⁷⁵Ni in the p3/2–f5/2–p1/2–g9/2 shell model with pairing and quadrupole forces

⁷⁵Ni is modelled as 19 neutrons outside an inert ⁵⁶Ni core, in the finite basis of the orbits 1p3/2, 0f5/2, 1p1/2 and 0g9/2 at ε = 0, 0.8, 1.1 and 3.5 MeV. They interact only through pairing of time-reversed states, with G = 0.3 MeV (so that a J = 0 pair in one orbit gains (j + ½)G), and the force −0.05 MeV·(r₁r₂/b²)² P₂(cos θ₁₂) between distinct nucleons, for oscillator orbitals of length b. Bound the ground-state energy E, the lowest of 163 levels.

After allowing for any numerical error, bounds are rounded outwards (lower ones down, upper ones up). Gaps come from the printed numbers, and each set of other percentages is rounded to sum to 100%, counting any unlisted rest.

Some diagonal elements of the interaction V, in MeV:
f5/2–f5/2, J = 0, 2, 4: −1.13, −0.02, 0.12
f5/2–p1/2, J = 2, 3: −0.03, 0.14
f5/2–g9/2, J = 2…7: −0.24, −0.08, 0.06, 0.15, 0.11, −0.13
p1/2–p1/2, J = 0: −0.30
p1/2–g9/2, J = 4, 5: 0, 0
g9/2–g9/2, J = 0, 2, 4, 6, 8: −1.87, −0.24, −0.01, 0.18, 0.07
Between J = 0 pairs in p3/2, f5/2, p1/2, g9/2, V ≈ [−0.80, −0.78, −0.71, −0.95; −0.78, −1.13, −0.76, −1.16; −0.71, −0.76, −0.30, −0.67; −0.95, −1.16, −0.67, −1.87].

Average over all determinants of (p3/2)⁴ (f5/2)⁶ (p1/2)² (g9/2)⁷. Pair counts times means of the unrounded V are 6·(−0.0325) for p3/2–p3/2, 24·0.0100 for p3/2–f5/2, 8·0.1013 for p3/2–p1/2, 15·(−0.0137) for f5/2–f5/2, 12·0.0700 for f5/2–p1/2, 1·(−0.3000) for p1/2–p1/2 and 21·0.0074 for g9/2–g9/2, with a mean of 0 for the other 84 pairs. With Σε = 31.5, this centroid gives E ≤ 32.85.

H is the sum over 171 pairs of V + (ε₁ + ε₂)/18, whose lowest eigenvalues are at least −3.545 (J = 0⁺), −0.298 (J = 2⁺), −0.208 (J = 0⁺), −0.106 (J = 0⁺), −0.106 (J = 1⁺), −0.049 (J = 2⁺) and −0.026 (J = 4⁺). So E ≥ 171·(−3.545) ≥ −606.20. By Sasaki's bound one pair state holds at most (19 − 1)/2 = 9 pairs, so filling the multiplets gives E ≥ 9·(−3.545) + 45·(−0.298) + 9·(−0.208) + 9·(−0.106) + 27·(−0.106) + 45·(−0.049) + 27·(−0.026) ≥ −53.91.

Minimizing ⟨H⟩ over two-body density matrices that obey necessary conditions gives a lower bound. Coupled to good angular momentum, the matrix has 65 entries. D, Q and G require ⟨O†O⟩ ≥ 0 for O = aa, a†a† and a†a, and T1 and T2 require ⟨O†O + OO†⟩ ≥ 0 for a†a†a† and a†a†a, in blocks labelled by the rank and parity of O. Where a row's optimum clearly violates a block not yet imposed, one is named.
conditions | blocks, largest size | E ≥ | gap | violated eigenvalue | time
D | 13, 6 | −606.15 | 34441% | G(1⁺): −19 | 30 ms
DQ | 26, 6 | 24.64 | 344% | G(1⁺): −0.23 | 50 ms
DG | 29, 9 | 28.49 | 136% | Q(2⁺): −0.25 | 80 ms
DQG | 42, 9 | 29.59 | 76% | T2(3/2⁺): −0.012 | 90 ms
+T1 | 63, 16 | 29.59 | 76% | T2(3/2⁺): −0.012 | 0.2 s
+T2 | 88, 50 | 29.63 | 74% | – | 1 s
From above, Hartree–Fock (0.2 s) gives 32.32 and diagonalization in the better parity sector (76 states, 40 ms) gives 31.00. So 29.63 ≤ E ≤ 31.00 MeV, with the lower bound from the +T2 row, whose own certificate isn't printed. Gaps to that upper bound are shares of 1.85 MeV, the trial state's gain below the centroid.

In the trial state, the DQG certificate's squares make up its gap of 1.41 MeV (G 95%, Q 5%). Of its 16 G blocks, these matter most. Listed, from unrounded values, are the lowest eigenvalue at the DQ optimum, the MeV lost if the block is dropped, its squares' value in the trial state, and the main transitions in its leading square.
block | eigenvalue | loss | value | transitions
(1⁺) | −0.23 | 0.020 | 0.37 | 39% f5/2→f5/2, 36% g9/2→g9/2, 19% p3/2→p3/2
(3⁺) | −0.23 | 0.0061 | 0.26 | 30% p1/2→f5/2, 28% f5/2→f5/2, 18% f5/2→p1/2

The orbits' occupations (uncertified), and the number of pairs in the fullest J = 0 state, with I the total spin:
optimum | p3/2 | f5/2 | p1/2 | g9/2 | pairs | ⟨I²⟩
DQ | 3.83 | 5.68 | 1.84 | 7.65 | 3.61 | −61.7
DQG | 3.94 | 5.86 | 1.92 | 7.28 | 1.90 | 0.0
+T1 | 3.94 | 5.86 | 1.92 | 7.28 | 1.90 | 0.0
+T2 | 3.94 | 5.86 | 1.93 | 7.27 | 1.89 | 0.0
Hartree–Fock | 4.00 | 6.00 | 2.00 | 7.00 | 1.00 | 23.7
diagonalization | 3.96 | 5.92 | 1.95 | 7.17 | 1.36 | 24.8
The +T2 optimum is still no state, as an odd number of nucleons has ⟨I²⟩ ≥ 3/4.

With ⟨H⟩ ≤ 31 added, the last rung proves that the lowest state has, on average, 3.34 to 4.00 nucleons in p3/2, 5.05 to 6.00 in f5/2, 1.14 to 2.00 in p1/2 and 6.99 to 8.31 in g9/2.